A spin glass with unequal bonds on the square lattice, repeating every 30 sites

The infinite square lattice consists of the integer points (x, y), with metric R² = x² + y². Spins σ = ±1 have H = −Σ J σσ′, with bonds on the pairs at R² = 1. The couplings have periods (6,0) and (0,5). Counting x from 0 along each row, the rows y = 0 to 4 of a cell are abcdef, ghijkl, mnopqr, stuvwx, yzABCD. Two letters name a bond, which may cross into the next cell. Unless listed, J = 1.

Sample 1: J = −1 on ab, ci, dj, gh, io, kq, lr, ou, pq, vB, wC, yz, BC, CD; J = −2 on bc, bz, no; J = 2 on cA, ef, hi, kl, ms, rx, uA; J = −3 on eC, mn, pv; J = 3 on ag, fD, jk, mr, st, vw, yD.
Sample 2: J = −1 on de, ef, gh, hn, ij, jp, kq, mr, nt, qr, qw, rx, uA, xD, yz; J = −2 on bz, ci, pq, tz; J = 2 on af, bc, gm, vB, wC, CD; J = −3 on ay, mn, pv, sy; J = 3 on bh, cd, dB, gl, kl, op, st, vw, yD.
Sample 3: J = −1 on ag, bh, cd, cA, kl, mr, qw, rx, vw, zA; J = −2 on ab, af, dj, fl, ou; J = 2 on ef, gh, ij, pq, BC; J = −3 on nt, op, uA, wx; J = 3 on ay, eC, hi, jk, lr, pv, vB, wC, yz.
Sample 4: J = −1 on bc, ci, ef, eC, hi, nt, yD; J = 2 on ay, bz, cd, de, no, ou, vB, AB; J = 3 on dj, gl, kl, mn, pv, st, tu, CD.

Bound each sample's ground-state energy per cell, E₀, over all configurations of the infinite lattice.

Per cell, E = −S + 2W, where S is the sum of the strengths |J|, and W is that sum over the broken (positive) terms. A loop with a negative product of J is frustrated: it must break a bond. If such loops are weighted so that those through each term add to at most its strength, their total weight is at most W. Those tried here repeat no letter, and loops must close in the infinite lattice.

Sample 1 has S = 90. Its shortest candidates have 4 terms (abzy, dekj, glrm, ijpo, mnts, stzy, uvBA, vwCB), and the best weights give W ≥ 6. Breaking de, gl, ij, nt, vB, yz in every cell would pay for these, but gives aflrmg no break. Allowing up to 6, 8 terms (34, 146 candidates) gives 15/2, 8.
The certificate puts weight 1 on dekj, ijpo, mnts, stzy, vwCB, ghnmrl, mnouts, aflkqrmg. So E₀ ≥ −90 + 2·8 = −74.
Setting σ = +1 only on b, h, i, j, k, l, n, p, C breaks ek, fl, gl, nt, op, ou, vB, yz, so W = 8 and E₀ = −74. The shortest loops proved 75% of W.

Sample 2 has S = 96. Its shortest candidates have 4 terms (abhg, abzy, afDy, bcAz, bcih, deCB, dekj, efDC, eflk, ghnm, glrm, hion, jkqp, nout, opvu, pqwv, qrxw, stzy, uvBA, wxDC), and the best weights give W ≥ 13. Breaking cA, de, fl, fD, gh, hi, jp, lr, nt, qw, uv, wx, yz in every cell would pay for these, but gives afeklg no break. Allowing up to 6, 8, 10 terms (52, 146, 592 candidates) gives 13, 27/2, 14.
The certificate puts weight 1 on afDy, bcih, bcAz, eflk, glrm, nout, pqwv, stzy, uvBA; 1/2 on abhg, deCB, ghnm, jkqp, wxDC, deCwvB, sxwCDy, glkqrxsm, pqrxDCwv, aglkjdBCDy. So E₀ ≥ −96 + 2·14 = −68.
Setting σ = −1 only on a, b, f, h, i, m, o, p, q, s, t, u, x breaks ag, bc, de, fl, fD, gm, no, pq, uv, wx, yz, so W = 14 and E₀ = −68. The shortest loops proved 93% of W.

Sample 3 has S = 96. Its shortest candidates have 4 terms (abhg, abzy, afDy, aflg, bcih, dekj, glrm, ijpo, klrq, mnts, qrxw, uvBA, vwCB, wxDC), and the best weights give W ≥ 11. Breaking bh, bz, de, fD, gl, io, mn, qr, uv, vw, xD in every cell would pay for these, but gives abcAzy no break. Allowing up to 6 terms (48 candidates) gives 14.
The certificate puts weight 1 on abzy, afDy, vwCB, wxDC; 1/2 on abhg, aflg, bcih, dekj, glrm, ijpo, klrq, qrxw, uvBA, abcAzy, cdBvuA, djkeCB, deflkj, ghntsm, hijpon, ijkqpo, mntzys, mntsxr, opvBAu, pqwCBv. So E₀ ≥ −96 + 2·14 = −68.
Setting σ = +1 only on a, d, l, p, q, r, s, t, u, v, x, y, z, B breaks bh, bz, cA, de, gl, jp, kq, ms, rx, xD, yD, AB, BC, so W = 14 and E₀ = −68. The shortest loops proved 79% of W.

Sample 4 has S = 84. Its shortest candidates have 4 terms (afDy, bcAz, bcih, cdji, deCB, eflk, hion, mnts, nout, sxDy), and the best weights give W ≥ 7.
The certificate puts weight 1 on bcAz, cdji, deCB, eflk, hion, mnts, sxDy. So E₀ ≥ −84 + 2·7 = −70.
Setting σ = +1 on the whole cell breaks bc, ci, ef, eC, hi, nt, yD, so W = 7 and E₀ = −70.

All this took 1 s.